The first gap of a non-separable three-dimensional optical lattice, without searching the zone

An atom in the infinite continuum has H = −(∂x² + 0.75∂y² + 0.75∂z²) + V, of period 2π in each coordinate, with

V = −0.5 C₁ − 0.6 C₂ − 0.5 C₃ + 0.05 C₄ + 0.3 C₅ − 0.2 C₆
C₁ = cos x
C₂ = cos y
C₃ = cos z
C₄ = cos 2x
C₅ = cos x cos y
C₆ = cos y cos 2z

All quantities are dimensionless, and Eₙ(k) is the nth Bloch level. Bound Δ = min E₂(k) − max E₁(k).

Bounds are rounded outwards (lower ones down, upper ones up). Percentages and bounds on Δ come from the printed numbers.

First compare with separable potentials. For factors in [−1, 1], a product falls short of 1 by at most the sum of their shortfalls, and is at most the mean of their squares. Both bounds are exact at the origin:

−1 + cos x + cos y ≤ C₅ ≤ 1/2 + (1/4) cos 2x + (1/4) cos 2y
−1 + cos y + cos 2z ≤ C₆ ≤ 1/2 + (1/4) cos 2y + (1/4) cos 4z
V ≥ V₋ = −0.4 − 0.2 cos x + 0.05 cos 2x − 0.3 cos y − 0.05 cos 2y − 0.5 cos z − 0.05 cos 4z
V ≤ V₊ = 0.35 − 0.5 cos x + 0.125 cos 2x − 0.8 cos y + 0.075 cos 2y − 0.5 cos z − 0.2 cos 2z

Their bands are sums of one-dimensional bands, whose edges are periodic or antiperiodic levels. Leaving out the constants:

axis | V₋: band 1 starts above | V₋: band 2 starts above | V₊: band 1 ends below
x | −0.020 | 0.341 | −0.015
y | −0.060 | 0.325 | −0.279
z | −0.144 | 0.388 | −0.134

So E₁ ≤ 0.35 − 0.015 − 0.279 − 0.134 = −0.078 and, exciting along x, E₂ ≥ −0.4 + 0.341 − 0.06 − 0.144 = −0.263. These bounds overlap, so they don't decide whether there is a gap.

Next put walls at x, y, z = ±π. Every Bloch state is allowed by free (Neumann) walls, and every state within hard (Dirichlet) walls obeys any Bloch condition. So at all k, E₂ is at least the second free level N₂, and E₁ at most the first hard level D₁. The box's states separate by parity. Term by term V ≥ −(0.5×1 + 0.6×1 + 0.5×1 + 0.05×1 + 0.3×1 + 0.2×1) = −2.15, and subdividing the cell proves V ≥ v = −1.46.

The factor cosⁿ(x/2) vanishes on the walls, and has ⟨−∂x²⟩ = n²/(8n − 4) and ⟨cos hx⟩ = n!²/[(n − h)!(n + h)!]. The product with n = 1, 2 and 2 has kinetic energy 1/4 + 1/4 + 1/4, and ⟨C₁⟩ = 1/2, ⟨C₂⟩ = 2/3, ⟨C₃⟩ = 2/3, ⟨C₄⟩ = 0, ⟨C₅⟩ = 1/3 and ⟨C₆⟩ = 1/9. So D₁ ≤ −0.155.

N₂ is the least of the second all-even free level and the other parities' lowest ones.

In large bases of sines and cosines, Ritz's method and a Schur complement, with V ≥ −1.46 on the omitted functions, give:

walls | first function | its energy | lowest level | second level
free | 1 | 0 | [−0.413, −0.412] | [0.536, 0.537]
free | sin(z/2) | 0.4375 | [0.147, 0.148] | –
free | sin(y/2) | 0.4875 | [0.127, 0.128] | –
free | sin(x/2) | 0.5 | [0.03583, 0.03584] | –
free | sin(y/2) sin(z/2) | 0.925 | [0.641, 0.642] | –
free | sin(x/2) sin(z/2) | 0.9375 | [0.601, 0.602] | –
free | sin(x/2) sin(y/2) | 1.0625 | [0.750, 0.751] | –
free | sin(x/2) sin(y/2) sin(z/2) | 1.5 | [1.271, 1.272] | –
hard | cos(x/2) cos(y/2) cos(z/2) | −0.1 | [−0.19502, −0.19501] | –

So N₂ ≥ 0.03583, from the sin(x/2) level, D₁ ≤ −0.19501, and Δ ≥ 0.23084. Conversely, E₂ ≤ 0.03584 at k = (1/2, 0, 0) and E₁ ≥ −0.19502 at (1/2, 1/2, 1/2), so Δ ≤ 0.23086. Reflected in the walls, a box's states are Bloch states, and here the walls lose nothing within the precision. Smaller bases, with at least one function for each level, fall short of that upper bound on Δ as follows.

kinetic energy up to | free functions | N₂ ≥ | D₁ ≤ | Δ ≥ | relative shortfall | time
1 | 15 | −0.54 | −0.09 | −0.45 | 295% | 67 ms
2.5 | 40 | 0.017 | −0.179 | 0.196 | 15% | 0.2 s
5 | 99 | 0.0355 | −0.1921 | 0.2276 | 1.4% | 81 ms
10 | 247 | 0.03583 | −0.19500 | 0.23083 | 0.013% | 0.1 s

Moving one pair of walls to 0 and 2π gives N₂ ≥ −0.289 and D₁ ≤ 0.101 for x; N₂ ≥ −0.37 and D₁ ≤ 0.25 for y; N₂ ≥ −0.371 and D₁ ≤ 0.331 for z. Each of these fails to separate the bands.